Ground-state phase diagram of the Ising model on the square lattice

The infinite square lattice consists of the integer points (x, y), with metric R² = x² + y². Each site has a spin σ = ±1, and H = Σ J σᵢσⱼ, counting each pair once, with couplings labelled by symmetry class.

class | R² | example | pairs per site
1 | 1 | (0,0) to (1,0) | 2
5 | 8 | (0,0) to (2,2) | 2

Bound the ground-state energy per site, E₀, for all real J₁ and J₅.

With spatial averages C = ⟨σᵢσⱼ⟩, the energy per site is E = 2J₁C₁ + 2J₅C₅. An inequality that holds in every state of a small cluster can be averaged over all the cluster's symmetry images. That makes it a linear constraint on these moments in any configuration, periodic or not. Below, a, b, c, … are the values on a cluster's sites, in order, and brackets give the classes of their pairs.

On the 5-site cluster a (0,2), b (0,1), c (1,1), d (1,0), e (2,0) [ab, bc, cd, de in class 1; ea in 5], one of a = b, b = c, c = d, d = e, e ≠ a must fail. Their failure rates obey 4(1 − C₁)/2 + (1 + C₅)/2 ≥ 1, or L₁ = 3 − 4C₁ + C₅ ≥ 0.
On the 5-site cluster a (1,1), b (1,0), c (2,0), d (0,2), e (0,1) [ab, bc, de, ea in 1; cd in 5], one of a ≠ b, b ≠ c, c ≠ d, d ≠ e, e ≠ a must fail. Their failure rates obey 4(1 + C₁)/2 + (1 + C₅)/2 ≥ 1, or L₂ = 3 + 4C₁ + C₅ ≥ 0.

These, with the obvious 1 + C₅ ≥ 0 and 1 − C₅ ≥ 0, enclose a polygon with 4 vertices. As E is linear, its least value at a vertex bounds E₀ from below.

vertex | k with Lₖ = 0 | C₁ | C₅ | E
I | 1 | 1 | 1 | 2J₁ + 2J₅
II | 2 | −1 | 1 | 2J₅ − 2J₁
III | 1 | 1/2 | −1 | J₁ − 2J₅
IV | 2 | −1/2 | −1 | −J₁ − 2J₅

Periodic structures realize these:
I: σ = +1 everywhere.
II: σ = −1 only where x + y ≡ 0 mod 2 (2-site √2×√2 cell).
III: σ = −1 only where y ≡ 0, 1 mod 4 (4-site cell).
IV: σ = −1 only where 2x + y ≡ 0, 1 mod 4 (4-site cell).

As all 4 are realized, the bound is always exact. A realized vertex is a ground state wherever no adjacent vertex (in brackets) is lower:
I: J₁ ≤ 0 (II), J₁ + 4J₅ ≤ 0 (III).
II: J₁ ≥ 0 (I), J₁ ≥ 4J₅ (IV).
III: J₁ + 4J₅ ≥ 0 (I), J₁ ≤ 0 (IV).
IV: 4J₅ ≥ J₁ (II), J₁ ≥ 0 (III).

The last table starts from the box in which each moment has its own range, and admits the Lₖ by cluster size. It counts the region's vertices and those that a structure realizes. The searches whose results were kept took under 0.01 s, with candidate clusters and inequalities already listed.

inequalities | vertices | realized | relative area
none | 4 | 2 | 1.33
up to 5 sites | 4 | 4 | 1.00